Is Seidl's plan optimal for four electrons with a softened Coulomb repulsion?

On a continuous line, the unit cells from x = 0 to 11 have constant densities ρ = A 0.4, B 0.6, C 0.4, D 0.3, E 0.2, F 0.2, G 0.2, H 0.3, J 0.4, K 0.6, L 0.4. Pairs at distance d repel with w = 1/√(d² + 9). V is the least mean repulsion of any plan, a joint distribution of the 4 positions with density ρ.

Bounds on V are rounded outwards (lower ones down, upper ones up), and percentages come from the printed numbers. Numbers after “at least” are rounded down, and those after “within” up, as is the constant κ.

With ∫xρ = 22 and ∫x²ρ ≈ 170.53, the mean d² of a pair is at most (2/3)(170.53 − 484/4) ≈ 33.0, which would need a fixed centre of mass. As w is falling and convex in d², V ≥ 0.925.

The running totals of ρ are 0.4, 1, 1.4, 1.7, 1.9, 2.1, 2.3, 2.6, 3, 3.6, 4. Seidl's plan puts particles where they reach t, t + 1, t + 2 and t + 3, for t uniform in (0, 1), moving linearly through
t | positions | repulsion, at the unrounded positions
0 | 0, 2, 5.5, 9 | 1.108
0.1 | 0.25, 2.25, 6, 9.17 | 1.108
0.3 | 0.75, 2.75, 7, 9.5 | 1.113
0.4 | 1, 3, 7.33, 9.67 | 1.119
0.6 | 1.33, 3.67, 8, 10 | 1.119
0.7 | 1.5, 4, 8.25, 10.25 | 1.113
0.9 | 1.83, 5, 8.75, 10.75 | 1.108
1 | 2, 5.5, 9, 11 | 1.108
Integrating over t gives V ≤ 1.112534. The plan would be optimal if w were convex in d, but w is concave below d ≈ 2.12. The tangent at d = 3.82 stays under w down to 0, and using it on that stretch makes w convex and gives V ≥ 1.097127. The two differ because neighbours come within 2.00.

A plan on cell centres becomes a continuous one, with the same distances, when all particles slide together across their cells. This one gives V ≤ 1.1161:
probability | cells | d | repulsion, rounded
0.1 | ACFK | 2, 5, 9, 3, 7, 4 | 0.2774 + 0.1715 + 0.1054 + 0.2357 + 0.1313 + 0.2000 = 1.1213
0.2 | ACGK | 2, 6, 9, 4, 7, 3 | 0.2774 + 0.1491 + 0.1054 + 0.2000 + 0.1313 + 0.2357 = 1.0989
0.1 | ADHK | 3, 7, 9, 4, 6, 2 | 0.2357 + 0.1313 + 0.1054 + 0.2000 + 0.1491 + 0.2774 = 1.0989
0.1 | BCHK | 1, 6, 8, 5, 7, 2 | 0.3162 + 0.1491 + 0.1170 + 0.1715 + 0.1313 + 0.2774 = 1.1625
0.1 | BDHL | 2, 6, 9, 4, 7, 3 | 0.2774 + 0.1491 + 0.1054 + 0.2000 + 0.1313 + 0.2357 = 1.0989
0.1 | BDJK | 2, 7, 8, 5, 6, 1 | 0.2774 + 0.1313 + 0.1170 + 0.1715 + 0.1491 + 0.3162 = 1.1625
0.2 | BEJL | 3, 7, 9, 4, 6, 2 | 0.2357 + 0.1313 + 0.1054 + 0.2000 + 0.1491 + 0.2774 = 1.0989
0.1 | BFJL | 4, 7, 9, 3, 5, 2 | 0.2000 + 0.1313 + 0.1054 + 0.2357 + 0.1715 + 0.2774 = 1.1213

For a lower bound, take any plan and round each coordinate up or down at random, independently and without bias, to a mesh of spacing h. That adds a variance of h²/6 on average, so if w″ ≤ κ the repulsion rises by at most κh²/6 for each pair, or κh² in all. Here w″ peaks at d² = 13.5, and κ = 0.0075 suffices. Whatever the plan, each cell's weight goes equally to its ends, giving node occupations m. So for any potential u on the nodes, the rounded plan costs at least the mesh bound, Σmu + min(repulsion − Σu), minimized over all their configurations. For h = 1, with an optimal u rounded:
x = 0, 1, 2, 3, 4, 5, 6, 7, 8, 9, 10, 11: m = 0.2, 0.5, 0.5, 0.35, 0.25, 0.2, 0.2, 0.25, 0.35, 0.5, 0.5, 0.2; u = 0, 0.069, 0.1321, 0.148, 0.1526, 0.1739, 0.2003, 0.1825, 0.1779, 0.1621, 0.099, 0.0264
Rounded down, Σmu is 0.50906 and the minimum is 0.60025, with particles at 0, 3, 6 and 9.

Finer meshes, with upper bounds from sliding plans across cells of side h (the best of which stands for V in gap/V), give
h | nodes | mesh bound | κh², rounded up | V ≥ | V ≤ | gap/V | time
1 | 12 | 1.1093 | 0.0075 | 1.1018 | 1.1161 | 1.3% | 0.03 s
1/2 | 23 | 1.1105 | 0.0019 | 1.1086 | 1.1124 | 0.34% | 0.04 s
1/4 | 45 | 1.11090 | 0.00047 | 1.11043 | 1.11130 | 0.078% | 0.2 s
1/8 | 89 | 1.110948 | 0.000118 | 1.110830 | 1.111064 | 0.021% | 3 s

In the finest mesh plan, particles come as close as 0.12, and the centre of mass has variance 0.47, against 0.60 in Seidl's. A particle's mean distance to its nearest neighbour, by its cell, is (uncertified)
cell | A | B | C | D | E | F | G | H | J | K | L
Seidl's plan | 2.00 | 2.62 | 2.00 | 2.25 | 2.83 | 3.33 | 2.83 | 2.25 | 2.00 | 2.62 | 2.00
mesh plan | 2.26 | 2.45 | 1.74 | 2.43 | 3.00 | 3.34 | 3.00 | 2.43 | 1.74 | 2.45 | 2.26

The best of these bounds are 1.110830 ≤ V ≤ 1.111064, so Seidl's plan is too high by at least 0.13%. Changing the range in w = 1/√(d² + s), and taking the better of the mesh h = 1/8 and the bounds from Seidl's plan:
s | V ≥ | V ≤ | Seidl's plan | which is
1 | 1.4556 | 1.4557 | 1.4557 | optimal, as the tangent at d = 1.28 leaves w unchanged at all its distances
4 | 1.28002 | 1.28037 | 1.28037 | within 0.028%, but not proved optimal
25 | 0.85591 | 0.85599 | 0.86104 | too high by at least 0.58%
81 | 0.57318 | 0.57322 | 0.57629 | too high by at least 0.53%